Two-dimensional H₂⁺ at a bond length of 0.25: a lower bound from the local energy, built term by term

An electron moves in the xz plane around two fixed nuclei on the z axis: A, of charge 1, at z = −0.125, and B, of charge 1, at z = 0.125. Its distances are a from A and b from B. E is the ground-state energy. In atomic units, without the constant Coulomb energy between A and B,
  H = −∇²/2 + V, with V = −1/a − 1/b.
A large variational calculation gives E ≈ −6.10863 (computed), and the continuum starts at 0. The task is to prove a lower bound without a basis set.

The configurations are |a − b| ≤ 0.25 ≤ a + b. Let c = (a² + b² − 0.0625)/(2ab), the cosine of the angle between the directions to A and B. The lowest state is unique and has no nodes, so it is a function of a and b that is symmetric in a and b. With Δ = ∇²,
  |∇a|² = 1, |∇b|² = 1, ∇a·∇b = c, Δa = 1/a, Δb = 1/b.

The local energy of φ = exp(−S) is
  W = Hφ/φ = V + ΔS/2 − |∇S|²/2.
For any state ψ of this form, integration by parts gives ⟨ψ|H − W|ψ⟩ = ∫|∇ψ − ψ∇φ/φ|²/2 ≥ 0, so E ≥ inf W (Barta's inequality). Here S must be finite inside the region. It may have cusps, but no kink across a line, which would add a delta function to W. W is concave in the coefficients of S, so optimizing them is a convex problem with one constraint for each configuration, and only a few constraints are active. Adding a multiple of f to S changes W at the rate Δf/2 − ∇S·∇f. It can raise the best bound by at most its coefficient times the sum of these rates, weighted by the active constraints' Lagrange multipliers. Limits are for ε → 0⁺. Where W diverges, the constraint is that its leading coefficient is not negative, and the rates are those of that coefficient. The rates use the printed coefficients. Multipliers and optimized values are only computed. The multipliers add up to 1, apart from those where W diverges, and negligible ones are left out. “Proved” means that W ≥ the bound, with its denominators cleared, was verified rigorously for all configurations by Bernstein subdivision. Proved bounds are rounded down, and the gaps and their percentages come from the bounds and E as printed.

Start with S = α(a + b), for which
  W = (α − 2)/(2a) + (α − 2)/(2b) − α² − α²c.
With α = 2, E ≥ −8 is proved, which leaves a gap of 1.9 to the computed E.
At the optimum, the active constraints are:
  (1) a = 0.75, b = 0.5 (on the axis, on the side of B): W = −2α² + 5α/3 − 10/3, multiplier 1
  (2) a = 0.25 + ε, b = ε (at B): εW → α/2 − 1, multiplier 13
Constraint (1) lies on a = 0.25 + b, where
  W = (α − 2)/(2b) − 2α² + 2(α − 2)/(1 + 4b).

Each new term comes from a scan of simple ones, with constants sized from the variational wave function. Every candidate in turn is added, with all the coefficients roughly optimized, and one is picked by how much of the gap it closes, with a penalty for a long Δf. The other candidates shown are sampled afterwards, favouring those that gain, but leaving out any that beat it or nearly tie. Pairs of the candidates shown are tried too, though some may be skipped. A pair is kept only if it looks clearly better than those tried that include the term picked and have no tiny coefficient. The search also tries dropping a term that it added earlier, or changing any constant in it. These tries are reported only when they are adopted.

Round 1. About 35 candidates are tried for a term βf, including these:
  f = a²/(1 + a) + b²/(1 + b), Δf = 4/(1 + a) − 5a/(1 + a)² + 2a²/(1 + a)³ + 4/(1 + b) − 5b/(1 + b)² + 2b²/(1 + b)³.
  f = (a − b)², Δf = 8 − 2a/b − 2b/a − 4c.
  f = ab/(a + b), Δf = −(ab − 8a⁴ − 8a³b − 8ab³ − 8b⁴)/(8ab(a + b)³).
  f = b/(0.3 + a) + a/(0.3 + b), Δf = 1/(b(0.3 + a)) − b/(a(0.3 + a)²) − 2c/(0.3 + a)² + 2b/(0.3 + a)³ + 1/(a(0.3 + b)) − a/(b(0.3 + b)²) − 2c/(0.3 + b)² + 2a/(0.3 + b)³.
  f = ab, Δf = a/b + b/a + 2c. It makes ε²W → −2β² at a = 1/ε + 0.25, b = 1/ε, so β = 0.
With all the coefficients optimized again:
  f | rates at (1), (2) | weighted sum | best β | bound
  a²/(1 + a) + b²/(1 + b) | −3.4, 0 | −3.4 | no gain (meaning under about 1% of what is left to gain)
  (a − b)² | −0.17, −0.25 | −3.4 | −0.79 | −6.32
  ab/(a + b) | −1.6, 0.5 | 4.9 | 1.3 | −7.39
  b/(0.3 + a) + a/(0.3 + b) | −2.6, −0.48 | −8.8 | −0.15 | −6.93
Keep (a − b)², so that S = α(a + b) + β(a − b)².
With β = −0.8 and α = 1.67, E ≥ −6.33 is proved, which leaves a gap of 0.22.
At the optimum, the active constraint is:
  (1) a = 0.311, b = 0.13 (on the side of B): multiplier 1

Round 2. About 30 candidates are tried for a term γf, including these:
  f = ln(a² + b²), Δf = 1/(4(a² + b²)²).
  f = 1/(a² + b²), Δf = −(1 − 16a² − 16b²)/(2(a² + b²)³).
  f = ln(1 + a² + b²), Δf = 33/(4(1 + a² + b²)²).
  f = ab. It makes ε²W → −2γ² at a = 1/ε + 0.25, b = 1/ε, so γ = 0.
With all the coefficients optimized again:
  f | rate at (1) | best γ | bound
  ln(a² + b²) | −11 | −0.0060 | −6.263
  1/(a² + b²) | 320 | 0.00013 | −6.285
  ln(1 + a² + b²) | 1.2 | 0.15 | −6.161
Keep ln(1 + a² + b²), so that S = α(a + b) + β(a − b)² + γ ln(1 + a² + b²).
With γ = 0.15, β = −0.84 and α = 1.6, E ≥ −6.163 is proved, which leaves a gap of 0.054.
At the optimum, the active constraints are:
  (1) a = 0.269, b = 0.084 (on the side of B): multiplier 0.6
  (2) a = 0.6, b = 0.6 (in the midplane): multiplier 0.4
Constraint (2) lies on a = b, where
  W = −β(32b² − 1)/(16b²) + (α − 2)/b + 2β + 4γ/(1 + 2b²) − γ(32b² − 1)/(8(1 + 2b²)²) − 4γb²/(1 + 2b²)² − (64b² − 1)(α + 2γb/(1 + 2b²))²/(2048b⁴) − (α(32b² − 1)/(32b²) + α + γ(32b² − 1)/(16b(1 + 2b²)) + 2γb/(1 + 2b²))²/2.

Round 3. About 30 candidates are tried for a term δf, including these:
  f = a²/(0.3 + a) + b²/(0.3 + b), Δf = 4/(0.3 + a) − 5a/(0.3 + a)² + 2a²/(0.3 + a)³ + 4/(0.3 + b) − 5b/(0.3 + b)² + 2b²/(0.3 + b)³.
  f = 1/(a + b), Δf = −1/(a(a + b)²) − 1/(b(a + b)²) + 4(1 + c)/(a + b)³.
  f = ln(a + b), Δf = 1/(16ab(a + b)²).
  f = ab/(0.5 + a + b), Δf = a/(b(0.5 + a + b)) + b/(a(0.5 + a + b)) + 2c/(0.5 + a + b) − a(3 + 2c)/(0.5 + a + b)² − b(3 + 2c)/(0.5 + a + b)² + 4ab(1 + c)/(0.5 + a + b)³.
  f = ab/(a + b).
With all the coefficients optimized again:
  f | rates at (1), (2) | weighted sum | best δ | bound
  a²/(0.3 + a) + b²/(0.3 + b) | 3.3, −4.1 | 0.34 | 0.063 | −6.143
  1/(a + b) | 36, 5.6 | 24 | 0.0012 | −6.137
  ln(a + b) | −1.7, −5.4 | −3.2 | −0.010 | −6.133
  ab/(0.5 + a + b) | 0.854, −1.09 | 0.076 | 0.39 | −6.145
  ab/(a + b) | 0.603, −1.25 | −0.14 | −0.050 | −6.154
Some of their pairs, including the one that looked best, as δf + ηg:
  f | g | best δ, η | bound
  1/(a + b) | ln(a + b) | −0.0013, −0.021 | −6.129
  a²/(0.3 + a) + b²/(0.3 + b) | ab/(a + b) | 0.19, 0.13 | −6.124
  a²/(0.3 + a) + b²/(0.3 + b) | 1/(a + b) | 0.021, 0.00094 | −6.136
  1/(a + b) | ab/(0.5 + a + b) | 0.00091, 0.14 | −6.134
Keep a²/(0.3 + a) + b²/(0.3 + b) and ab/(a + b), so that S = α(a + b) + β(a − b)² + γ ln(1 + a² + b²) + δ(a²/(0.3 + a) + b²/(0.3 + b)) + ηab/(a + b).
With η = 0.12, δ = 0.186, γ = 0.008, β = −0.7715 and α = 1.4985, E ≥ −6.1247 is proved, which leaves a gap of 0.016.
At the optimum, the active constraints are:
  (1) a = 0.459, b = 0.344 (on the side of B): multiplier 0.66
  (2) a = 0.254, b = 0.066 (on the side of B): multiplier 0.26
  (3) a = 0.125, b = 0.125 (between A and B, in the midplane): W = 8α + 4β + 128γ/33 + 31240δ/4913 − 2η − 16, multiplier 0.05
  (4) a = 0.272, b = 0.022 (on the axis, on the side of B): multiplier 0.03

Round 4. The term ln(1 + a² + b²) now adds little, as the others alone can reach −6.1248.
Drop it, so that S = α(a + b) + β(a − b)² + δ(a²/(0.3 + a) + b²/(0.3 + b)) + ηab/(a + b).
With η = 0.13, δ = 0.192, β = −0.762 and α = 1.4953, E ≥ −6.1254 is proved, which leaves a gap of 0.017.
At the optimum, the active constraints are:
  (1) a = 0.421, b = 0.301 (on the side of B): multiplier 0.72
  (2) a = 0.257, b = 0.07 (on the side of B): multiplier 0.12
  (3) a = 0.125, b = 0.125 (between A and B, in the midplane): W = 8α + 4β + 31240δ/4913 − 2η − 16, multiplier 0.1
  (4) a = 0.274, b = 0.024 (on the axis, on the side of B): multiplier 0.06

Round 5. About 25 candidates are tried for a term γf, including these:
  f = (a − b)⁶, Δf = 6(a − b)⁵/a − 6(a − b)⁵/b + 60(1 − c)(a − b)⁴.
  f = 1/(a + b).
  f = 1/(a² + b²).
  f = ln(0.3 + a² + b²), Δf = 265/(3 + 10a² + 10b²)².
  f = ln(a² + b²).
With all the coefficients optimized again:
  f | rates at (1), (2), (3), (4) | weighted sum | best γ | bound
  (a − b)⁶ | 0.0011, 0.022, 0, −0.11 | −0.0032 | no gain
  1/(a + b) | 16, 24, −130, −30 | −0.4 | no gain
  1/(a² + b²) | 100, 340, −4100, 460 | −270 | −0.0000052 | −6.1241
  ln(0.3 + a² + b²) | −3.6, 6.3, 12, 4.2 | −0.38 | −0.0099 | −6.1212
  ln(a² + b²) | −15, 7.3, 130, −3.9 | 2.8 | 0.00029 | −6.1244
Keep ln(0.3 + a² + b²), so that S = α(a + b) + β(a − b)² + δ(a²/(0.3 + a) + b²/(0.3 + b)) + ηab/(a + b) + γ ln(0.3 + a² + b²).
With γ = −0.01, η = 0.136, δ = 0.21, β = −0.753 and α = 1.4937, E ≥ −6.1216 is proved, which leaves a gap of 0.013.

In all, S = 1.4937(a + b) − 0.753(a − b)² + 0.21(a²/(0.3 + a) + b²/(0.3 + b)) + 0.136ab/(a + b) − 0.01 ln(0.3 + a² + b²)
gives E ≥ −6.1216. The gap is 0.69% of the first one, and 0.21% of the binding energy. Optimized, all the terms give −6.1212, and leaving out one that was added earlier would give:
  without (a − b)²: −6.87
  without a²/(0.3 + a) + b²/(0.3 + b): −6.185
  without ab/(a + b): −6.181